A characteristic polynomial for two electrons on a cube

The bonds ⟨ij⟩ are 1–2, 1–4, 1–5, 2–3, 2–6, 3–4, 3–7, 4–8, 5–6, 5–8, 6–7, 7–8. An up and a down electron hop with amplitude −t, and have energy U on the same site and V on bonded sites. Enclose the lowest eigenvalue E₀ for
  (a) t = 1; U = −4; V = −4
  (b) t = 1; U = 12; V = −2
  (c) t = 3; U = −2; V = −1
  (d) t = 1; U = 3; V = −1

Bounds are rounded outwards (lower ones down, upper ones up). Percentages come from the rounded numbers as printed.

(a) Let ψ depend on the particles' sites, in the order named. No off-diagonal element is positive, so by Perron–Frobenius some ground state is nonnegative and has every symmetry. Up to the site permutations (1 2 3 7 8 5)(4 6), (1 3)(5 7) and (1 6)(4 7), and exchanging the electrons, the amplitudes (with their weights) are ψ₁ on [1,1] (8), ψ₂ on [1,2] (24), ψ₃ on [1,3] (24), ψ₄ on [1,7] (8). The weight w counts the configurations that share an amplitude. H is symmetric for the squared norm Σ wψ², and ⟨H⟩ = Σ wψ(Hψ)/Σ wψ². On the amplitudes, H acts as
  (Hψ)₁ = −4ψ₁ − 6ψ₂
  (Hψ)₂ = −2ψ₁ − 4ψ₂ − 4ψ₃
  (Hψ)₃ = −4ψ₂ − 2ψ₄
  (Hψ)₄ = −6ψ₃
The sums of the principal minors, size by size, are −4 − 4 = −8; 4 − 16 − 12 = −24; 64 + 48 + 48 = 160; −48. So q(x) = det(x − H) = x⁴ + 8x³ − 24x² − 160x − 48.

Expand about a whole number just below the spectrum: q(−9 + u) = u⁴ − 28u³ + 246u² − 700u + 177. The roots u are real because H is Hermitian, and positive because the signs alternate. With cₖ the coefficient of uᵏ, Σ 1/u = −c₁/c₀ and Σ 1/u² = (c₁² − 2c₀c₂)/c₀², and each sum exceeds the term of the lowest root. Σ 1/u = 700/177 gives E₀ ≥ −8.7472 (Newton's step), and Σ 1/u² = (700² − 2·177·246)/177² gives E₀ ≥ −9 + 177/√402916 ≥ −8.7212. The quotient of the sums is a weighted mean of the roots, so E₀ ≤ −9 + 700·177/402916 ≤ −8.6924. The trial state ψ = (9, 7, 4, 3) has Hψ = (−78, −62, −34, −24) and ⟨H⟩ = (−5616 − 10416 − 3264 − 576)/(648 + 1176 + 384 + 72) = −828/95 ≤ −8.7157.

Hence −8.7212 ≤ E₀ ≤ −8.7157, a gap of 0.12% of the trial energy's depth below the best unsymmetrized configuration (at −4). Numerically (uncertified) E₀ ≈ −8.72057, so the upper bound has 89% of the slack.

(b) Now
  (Hψ)₁ = 12ψ₁ − 6ψ₂
  (Hψ)₂ = −2ψ₁ − 2ψ₂ − 4ψ₃
  (Hψ)₃ = −4ψ₂ − 2ψ₄
  (Hψ)₄ = −6ψ₃
The minors add to 12 − 2 = 10; −36 − 16 − 12 = −64; −192 − 144 + 24 = −312; 432. So q(x) = x⁴ − 10x³ − 64x² + 312x + 432.

Now q(−7 + u) = u⁴ − 38u³ + 440u² − 1634u + 943. Σ 1/u = 1634/943 gives E₀ ≥ −6.4229, and Σ 1/u² = (1634² − 2·943·440)/943² gives E₀ ≥ −7 + 943/√1840116 ≥ −6.3049. Their quotient gives E₀ ≤ −7 + 1634·943/1840116 ≤ −6.1626. The trial state ψ = (3, 9, 8, 8) has Hψ = (−18, −56, −52, −48) and ⟨H⟩ = (−432 − 12096 − 9984 − 3072)/(72 + 1944 + 1536 + 512) = −1599/254 ≤ −6.2952.

Hence −6.3049 ≤ E₀ ≤ −6.2952, a gap of 0.23% of the trial energy's depth below the best unsymmetrized configuration (at −2). Numerically E₀ ≈ −6.29813, so the lower bound has 70% of the slack.

(c) Now
  (Hψ)₁ = −2ψ₁ − 18ψ₂
  (Hψ)₂ = −6ψ₁ − ψ₂ − 12ψ₃
  (Hψ)₃ = −12ψ₂ − 6ψ₄
  (Hψ)₄ = −18ψ₃
The minors add to −2 − 1 = −3; −106 − 144 − 108 = −358; 288 + 216 + 108 = 612; 11448. So q(x) = x⁴ + 3x³ − 358x² − 612x + 11448.

Now q(−19 + u) = u⁴ − 73u³ + 1637u² − 11195u + 3582. Σ 1/u = 11195/3582 gives E₀ ≥ −18.6801, and Σ 1/u² = (11195² − 2·3582·1637)/3582² gives E₀ ≥ −19 + 3582/√113600557 ≥ −18.6640. Their quotient gives E₀ ≤ −19 + 11195·3582/113600557 ≤ −18.6470. The trial state ψ = (10, 9, 8, 8) has Hψ = (−182, −165, −156, −144) and ⟨H⟩ = (−14560 − 35640 − 29952 − 9216)/(800 + 1944 + 1536 + 512) ≤ −18.6494.

Hence −18.6640 ≤ E₀ ≤ −18.6494, a gap of 0.088% of the trial energy's depth below the best unsymmetrized configuration (at −2). Numerically E₀ ≈ −18.6637, so the upper bound has 98% of the slack.

(d) Now
  (Hψ)₁ = 3ψ₁ − 6ψ₂
  (Hψ)₂ = −2ψ₁ − ψ₂ − 4ψ₃
  (Hψ)₃ = −4ψ₂ − 2ψ₄
  (Hψ)₄ = −6ψ₃
The minors add to 3 − 1 = 2; −15 − 16 − 12 = −43; −48 − 36 + 12 = −72; 180. So q(x) = x⁴ − 2x³ − 43x² + 72x + 180.

Now q(−7 + u) = u⁴ − 30u³ + 293u² − 992u + 656. Σ 1/u = 62/41 gives E₀ ≥ −6.3388, and Σ 1/u² = (992² − 2·656·293)/656² gives E₀ ≥ −7 + 656/√599648 ≥ −6.1529. Their quotient gives E₀ ≤ −7 + 992·656/599648 ≤ −5.9147. The trial state ψ = (2, 3, 3, 3) has Hψ = (−12, −19, −18, −18) and ⟨H⟩ = (−192 − 1368 − 1296 − 432)/(32 + 216 + 216 + 72) = −411/67 ≤ −6.1343.

Hence −6.1529 ≤ E₀ ≤ −6.1343, a gap of 0.36% of the trial energy's depth below the best unsymmetrized configuration (at −1). Numerically E₀ ≈ −6.1381, so the lower bound has 80% of the slack.